Particular solutions in a convex quadrilateral

The vertices are A(0, 0), B(3, 0), C(5, 1) and D(4, 2), anticlockwise. Enclose the lowest eigenvalues of the continuum −∇² with hard walls.

Bounds are rounded outwards (lower ones down, upper ones up), and the relative error ε is rounded up.

In polar coordinates about a corner, with θ = 0 on the next side and continuous across the polygon, write [ν] = J_ν(2.61r) sin νθ. If ν is a multiple of 180°/angle, this vanishes on both adjacent sides. The sum u of the terms below solves −∇²u = 2.61²u exactly, and is fitted to be small on the walls. Every fit starts from an accurate finite-element estimate of the level.

corner | angle | terms | r, θ at (3.2, 0.8) | value there
A | 26.57° | −0.09[6.776] | 3.298, 14.0° | −0.030
B | 153.43° | 1.17[1.173] + 0.24[2.346] + 0.54[3.519] + 0.18[4.693] − 0.31[5.866] − 0.69[7.039] | 0.8246, 49.4° | 0.620
C | 71.57° | 0.66[2.515] − 0.42[5.030] + 0.03[7.546] | 1.811, 51.3° | 0.254
D | 108.43° | 0.22[1.660] + 0.27[3.320] + 0.07[4.980] + 0.12[6.640] | 1.442, 29.7° | 0.156

side | u at its midpoint, corner by corner | proved bound on its size along the side
AB | −0.0141 + 0.0049 = −0.0092 | 0.018
BC | −0.0045 + 0.0031 = −0.0014 | 0.019
CD | 0.017 − 0.011 = 0.006 | 0.029
DA | 0.117 − 0.100 = 0.017 | 0.029

On the disc of radius 0.6 about (3.2, 0.8), the angular mean of u is 1.000 J₀(2.61r), whose square integrates to 1.000²π×0.6²(J₀² + J₁²), with J₀ = 0.475 and J₁ = 0.566 at the rim. So ‖u‖ ≥ 0.785. Then ε = (wall maximum)√area/‖u‖ ≤ 0.029√4.5/0.785 ≤ 0.079, and Moler–Payne puts a level between 2.61²/(1 ± ε), in [6.31, 7.40]. It is λ₁, since finite elements prove λ₂ ≥ 10.3. Longer sums, with the wavenumber refitted, give:

terms | relative error ε | lower | upper | time
16 | 0.065 | 6.37 | 7.26 | 0.1 s
24 | 0.0068 | 6.776 | 6.870 | 0.2 s
32 | 0.0022 | 6.807 | 6.838 | 0.2 s
40 | 0.00019 | 6.8216 | 6.8243 | 0.3 s
48 | 6.5×10⁻⁵ | 6.82247 | 6.82337 | 0.4 s

With one corner left out and all 32 terms placed at the others, ε is 0.033 without B (ν = 1.173), 0.0060 without C (ν = 2.515), 0.0044 without D (ν = 1.660) and 0.0033 without A (ν = 6.776).

Higher levels are enclosed in the same way, and numbered by finite-element bounds on their neighbours.

level | the one before ≤ | the next ≥ | ε, 48 terms | enclosure
2 | 6.83 | 15.1 | 9.8×10⁻⁵ | 10.4772 to 10.4793
3 | 10.5 | 20.6 | 0.00011 | 15.3506 to 15.3540
4 | 15.4 | 23.1 | 0.00030 | 20.923 to 20.937